Three lower bounds compared for a cosh-type well on the line

A particle on the line has H = −d²/dx² + V with V = (1/4) cosh⁴x + 10 sech²x − 20 sech⁴x (ħ²/2m = 1). E₀ is its lowest energy. Bound E₀ by a solvable potential, by a factorization and by Temple's inequality.

Bounds are rounded outwards (lower ones down, upper ones up), and energy variances are rounded up. Gaps, percentages and ratios of misses come from the rounded numbers as printed.

The ground state has no node, so work among even states. Put y = sech²x ∈ (0, 1], so that y′ = −2y tanh x, tanh²x = 1 − y and V = 1/(4y²) + 10y − 20y².

The Pöschl–Teller potential V₀ = −1209y/64 has levels eₙ = −(31/8 − 2n)² for n < 31/16, and a continuum from 0. Since
  y²(V − V₀ − 91/10) = 1/4 − 91y²/10 + 1849y³/64 − 20y⁴ = (1 − y)[(y − 3/10)²(689/448 + 20y) + (11/7)(y − 17/80)²] + 13/320 ≥ 0
min–max gives E₀ ≥ −961/64 + 91/10 = −1893/320.

For real W(x), integrating ‖ψ′ + Wψ‖² by parts gives H = A†A + U, with A = d/dx + W and U = V + W′ − W². As A†A ≥ 0, E₀ ≥ inf U, and a number lies under U if the difference can be written with no negative term. With W = ay tanh x, U = 1/(4y²) + (10 − 2a)y + (−a² + 3a − 20)y² + a²y³, and inf U is largest near a = 4.30. For W = (13y/3) tanh x,
  W′ = 13y² − 26y/3 and W² = 169y²/9 − 169y³/9
  U = 1/(4y²) + 4y/3 − 232y²/9 + 169y³/9
  y²(U + 57/10) = 1/4 + 57y²/10 + 4y³/3 − 232y⁴/9 + 169y⁵/9 = (y − 9/10)²(27/125 + 169y/300 + 361y²/45 + 169y³/9) + (469/6250 − 27y/400) ≥ 0
so E₀ ≥ −57/10 = −5.7.

Let E₁ be the next level in this sector. The Pöschl–Teller potential V₀ = −20y has levels eₙ = −(4 − 2n)² for n < 2, and a continuum from 0. Since
  y²(V − V₀ − 29/3) = 1/4 − 29y²/3 + 30y³ − 20y⁴ = 20y(y − 1/4)²(1 − y) + (25/16)(y − 2/5)² + y²/48 ≥ 0
min–max gives E₁ ≥ −4 + 29/3 = 17/3. If E₁ ≥ ρ, then (H − E₀)(H − ρ) ≥ 0, so a state of mean energy η < ρ and variance σ² gives Temple's bounds η − σ²/(ρ − η) ≤ E₀ ≤ η.

For ψ = φ = (sech x)^(9/2), (H + 81/4)ψ = (1/(4y²) + 139y/4 − 20y²)φ. Averaging over the normalized φ², ⟨yⁿ⁺¹⟩/⟨yⁿ⟩ = (2n + 9)/(2(n + 5)), so ⟨1/y⁴⟩ = 128/35, ⟨1/y²⟩ = 48/35, ⟨1/y⟩ = 8/7, ⟨y⟩ = 9/10, ⟨y²⟩ = 33/40, ⟨y³⟩ = 429/560 and ⟨y⁴⟩ = 1287/1792. Then
  (ψ, (H + 81/4)ψ) = ⟨1/(4y²) + 139y/4 − 20y²⟩ = 12/35 + 1251/40 − 33/2 = 4233/280
  ‖(H + 81/4)ψ‖² = ⟨1/(16y⁴) + 139/(8y) − 10 + 19321y²/16 − 1390y³ + 400y⁴⟩ = 8/35 + 139/7 − 10 + 637593/640 − 59631/56 + 32175/112 = 204971/896
so η = −81/4 + 4233/280 = −1437/280 and σ² = 204971/896 − (4233/280)² < 0.213. Thus E₀ ≥ −1437/280 − 0.213/(17/3 + 1437/280) > −5.1519.

So −5.1519 ≤ E₀ ≤ −5.1321, a gap of 0.43% of the zero-point energy (4.61). Numerically (uncertified) E₀ ≈ −5.14202. On the same scale the lower bounds −5.9157, −5.7000 and −5.1519 miss it by 17%, 12% and 0.21%, and the upper by 0.22%. Here Temple's inequality comes 0.55798/0.00988 ≈ 56 times closer than the factorization.